An electron outside a charged metal sphere

The sphere has radius a = 3 and charge 1, and the electron has ℓ = 8. At height z, with the centrifugal term included, v = 0.25/z − 0.25/(z + 6) − 37.5/(z + 3)² + 1/(z + 3). In atomic units H = −½ d²/dz² + V on the continuum z > 0, with a hard wall at 0 and V = −v. Enclose E, the lowest level.

Bounds are rounded outwards (lower ones down, upper ones up). Gaps and percentages come from the printed numbers.

Near 0, v ≈ 0.25/z − 3.875, and far out v ≈ 1/(z + 3) − 36/(z + 3)² + 13.5/(z + 3)⁴.

The positive function ψ = z (z + 0.015)^(−0.0087) exp(−0.01z) has
  Hψ/ψ = V − 0.00005 + 0.59/z − 0.580087/(z + 0.015) − 0.004387845/(z + 0.015)².
Interval arithmetic shows that this exceeds −0.00688 everywhere, so by Barta's theorem E does too.
Some values, each from the unrounded v:
z | z·v | V | Hψ/ψ
2 | −2.41 | 1.21 | 1.21
8 | −1.64 | 0.206 | 0.207
20 | −0.491 | 0.0245 | 0.0250
40 | 0.152 | −0.00379 | −0.00359
60 | 0.408 | −0.00680 | −0.00669
80 | 0.546 | −0.00682 | −0.00675
100 | 0.632 | −0.00632 | −0.00627
200 | 0.811 | −0.00405 | −0.00405
400 | 0.904 | −0.00226 | −0.00228

Temple's E ≥ ⟨H⟩ − variance/(ρ − ⟨H⟩) needs a floor ρ under all but one level. Counting nodes in a staircase below V gives ρ = −0.00516. The trial φ = z (1 − 0.228z)exp(−0.022z) has Hφ = z (0.046726 + 0.000055176z)exp(−0.022z) + (V + 0.25/z)φ, so ⟨H⟩ ≈ 0.000081 − 0.005485 = −0.005404, the first term being kinetic, with variance 7.45e-6. Subtracting 7.45e-6/0.000244 gives E ≥ −0.036.

Lehmann's and Ritz's bounds from z (1 + (α − 0.25)z)exp(−αz), with a geometric sequence of α chosen afresh in each row. The moments (uncertified) are Ritz's, and the variance is that of the mixture with the highest Temple bound. Gaps are relative to the binding at the best upper bound.
functions | first α | ratio | ⟨z⟩ | ⟨v⟩ | variance | lower | upper | gap/binding | seconds, given the α
1 | 0.022 | – | 116 | 0.00549 | 7.5e-6 | −0.036 | −0.005 | 5.0 | 0.01
2 | 0.028 | 1.3 | 113 | 0.00576 | 1.2e-6 | −0.0082 | −0.0056 | 0.42 | 0.02
3 | 0.039 | 1.2 | 91.8 | 0.00618 | 4.5e-7 | −0.00651 | −0.00598 | 0.086 | 0.02
5 | 0.06 | 1.2 | 84.9 | 0.00647 | 3.1e-8 | −0.006189 | −0.006159 | 0.0049 | 0.03
8 | 0.04 | 1.2 | 82.6 | 0.00653 | 2.1e-9 | −0.0061743 | −0.0061729 | 2.3e-4 | 0.04
12 | 0.03 | 1.2 | 82.5 | 0.00654 | 7.5e-12 | −0.0061732948 | −0.0061732875 | 1.2e-6 | 0.06
17 | 0.04 | 1.2 | 82.5 | 0.00654 | 1.8e-13 | −0.00617328920 | −0.00617328901 | 3.1e-8 | 0.08

So −0.00617328920 ≤ E ≤ −0.00617328901. Half of the variance comes from z < 17 with one function, and from z < 130 with 17. Relative to the binding energy, the earlier lower bound falls short of the best upper one by 11% (Barta). The state is bound by about 168 meV, 4.4 nm above the wall on average.

Varying a:
a | lower | upper
1.05 | −0.0061729 | −0.0061728
2.1 | −0.0061730 | −0.0061729
3 | −0.0061733 | −0.0061732
4.2 | −0.0061741 | −0.0061740
8.4 | −0.0061830 | −0.0061829